Bosons with frustrated hopping on the body-centred tetragonal lattice at filling 1

Each site of the infinite body-centred tetragonal lattice (square layers, each site above the centre of a square) holds any number of bosons, n = b†b. A site has 4 in-plane bonds and 8 interlayer bonds.
H = Σ_in-plane K_ij + ½ Σ_interlayer K_ij + Σ u_i, with K_ij = b_i†b_j + h.c. and u = 6n(n − 1).
Bound e, the lowest energy per site at mean density ⟨n⟩ = 1.

Bounds and percentage ranges are rounded outwards (lower ends down, upper ends up). Gaps and other percentages come from the printed numbers.

Anderson's bound writes H as a sum of overlapping cluster Hamiltonians h, each at least its lowest level. Single bonds need no chemical potential here. Each h conserves N = Σ n, so small N can be diagonalized (levels at or near the minimum are rounded down, to certified floors). For the tail of large N, h is bounded by a sum of one-site floors, since ±K_ij ≤ n_i + n_j.
An in-plane bond has h = K₁₂ + (1/8)(u₁ + u₂). On |0, 2⟩, |1, 1⟩, |2, 0⟩ it is [3/2, √2, 0; √2, 0, √2; 0, √2, 3/2]. For N = 0…3 the lowest levels are 0, −1, −1.3861, −1.041. For whole n the floor is 0.75n² − 1.75n ≥ 0.6n − 1.7 on each end, so h ≥ 0.6N − 3.4, which is at least −1 from N = 4 on.
An interlayer bond has 1/2 times the h of an in-plane bond.
So e ≥ 2 × (−1.3861) + 4 × (−0.6931) ≥ −5.545.

Trial states bound e from above. The best Gutzwiller product of one-site states that was found has probabilities P(0), P(1), … ≈ 0.142, 0.721, 0.133, 0.004, <0.001, … with |⟨b⟩| = 0.80; its phases are optimized over a 2-site cell. From its unrounded amplitudes, on-site energy 1.7544 and hopping −2.5596 give e ≤ −0.805. Products of clusters of 2 sites, holding 1/4 of the in-plane bonds, give −0.838. Those of 4 sites, holding 1/2 of the in-plane bonds, give −0.877.

In the table, a cluster's bonds first have equal weights within a class, each with its share of its ends. Then each u, n and bond gets its own weight. The chemical potential is optimized for every entry. Sectors up to the listed N are certified one by one. A 4-clique is four mutually bonded sites. An asterisk means that the tail's floor is reached, so a higher N could do better. Gaps from the reweighted bounds to −0.877 are relative to T = 2.56, the size of the hopping energy in the cluster product.
clusters | sites | N ≤ | states in the largest sector | e ≥ (equal) | e ≥ (reweighted) | gap | seconds
bonds | 2, 2 | 24 | 25 | −5.545 | −5.545 | 182% | 0.3
pairs of adjacent bonds of one class | 3, 3 | 7 | 36 | −4.980 | −4.945 | 159% | 0.2
triangles | 3 | 13 | 105 | −2.668 | −2.464* | 62% | 0.7
4-cliques | 4 | 8 | 165 | −2.075 | −2.075 | 47% | 0.1

At the optimum the 4-site cluster has N = 4, and P(n) ≈ 0.092, 0.817, 0.091, <0.001, …, against 0.136, 0.731, 0.129, 0.004, <0.001, … in the cluster product. Thus −2.075 ≤ e ≤ −0.877, and the Gutzwiller bound is too high by 2.8% to 50% of T.

With the hopping scaled by s, using reweighted 4-cliques:
s | e ≥ | Gutzwiller e ≤ | its largest |⟨b⟩|
1/4 | −0.201 | 0.000 | 0
1/2 | −0.675 | 0.000 | 0
3/4 | −1.320 | −0.248 | 0.67
5/4 | −2.900 | −1.498 | 0.86
3/2 | −3.772 | −2.267 | 0.89
2 | −5.598 | −3.934 | 0.93
As e is concave in s, the true hopping energy at s = 1 is at least (−5.598 + 0.877)/1 = −4.721 and at most (−0.877 + 0.201)/0.75 < −0.901.